A ring of 16 squares around 1/6 of a flux quantum

· A B C D ·
E F ○ ○ G H
I J ○ ○ K ·
L M N O P ·

A flux f = 1/6 threads the hole ○, and the lettered unit squares are field-free, with Neumann walls. Bound the lowest eigenvalue λ₁ of the continuum magnetic Laplacian.

Bounds, including those on the difference between two levels, are rounded outwards (lower ones down, upper ones up). Gaps and that difference come from the printed bounds.

For an upper bound, let ψ have constant modulus, and let its phase change only across the strips from the hole to the outside: B, C, K, N and O of length 1; EF, GH and IJ of length 2. They add like resistors, to Σ1/length = 13/2, so λ₁ ≤ (π/3)²/(16×13/2) ≤ 0.0106.

From below, split ψ into its means on the squares and a remainder, which costs at least π². That gives 1/λ₁ ≤ 1/a + 1/π², where a is the lowest level of the squares' graph Laplacian, with the phase π/3 on MN. Less 0.00601, that matrix has these Gaussian pivots:

square | neighbours | diagonal | pivot
A | B F | 1.99399 | 1.994
B | A C | 1.99399 | 1.492
C | B D | 1.99399 | 1.324
D | C G | 1.99399 | 1.239
E | F I | 1.99399 | 1.994
F | A E J | 2.99399 | 1.685
G | D H K | 2.99399 | 2.162
H | G | 0.99399 | 0.531
I | E J L | 2.99399 | 2.340
J | F I M | 2.99399 | 1.661
K | G P | 1.99399 | 1.117
L | I M | 1.99399 | 1.376
M | J L N | 2.99399 | 1.080
N | M O | 1.99399 | 1.068
O | N P | 1.99399 | 1.058
P | K O | 1.99399 | 0.00015

All 16 are positive, so a > 0.00601 and λ₁ ≥ 0.00600. On Crouzeix–Raviart triangles of diameter h:

h | edges | Liu's bound | linear Ritz | gap/Ritz | time
1 | 110 | 0.00657 | 0.00801 | 18% | 20 ms
1/2 | 412 | 0.00694 | 0.00752 | 7.7% | 40 ms
1/4 | 1592 | 0.00709 | 0.00733 | 3.3% | 80 ms
1/8 | 6256 | 0.007164 | 0.007256 | 1.3% | 0.2 s

Given Liu's bound on a higher level, Lehmann–Goerisch with quartic elements encloses two.

f | graph bound | given | λ₁ | λ₂ | strips' bound
1/10 | 0.00216 | λ₃ ≥ 0.372 | 0.002602 to 0.002603 | 0.1829 to 0.1831 | π²/2600 ≤ 0.00380
1/6 | 0.00600 | λ₃ ≥ 0.397 | 0.007209 to 0.007210 | 0.1653 to 0.1655 | π²/936 ≤ 0.0106
1/5 | 0.00863 | λ₃ ≥ 0.411 | 0.01036 to 0.01037 | 0.1553 to 0.1554 | π²/650 ≤ 0.0152
3/10 | 0.0191 | λ₃ ≥ 0.461 | 0.02307 to 0.02308 | 0.1240 to 0.1241 | 9π²/2600 ≤ 0.0342
2/5 | 0.0331 | λ₃ ≥ 0.514 | 0.04005 to 0.04007 | 0.09479 to 0.09480 | 2π²/325 ≤ 0.0608
9/20 | 0.0406 | λ₃ ≥ 0.538 | 0.04903 to 0.04905 | 0.08263 to 0.08264 | 81π²/10400 ≤ 0.0769
1/2 | 0.0447 | λ₃ ≥ 0.549 | 0.05411 to 0.05412 | 0.07649 to 0.07650 | π²/104 ≤ 0.0950

At f = 1/2 they avoid crossing by 0.0223 to 0.0224, and the lower quartic state has these probabilities, in percent and uncertified:

   ·  8.8  5.9  2.7  1.0    ·
11.7 10.6    ○    ○  0.1  0.1
12.0 11.2    ○    ○  0.4    ·
11.9 10.5  7.4  3.9  1.8    ·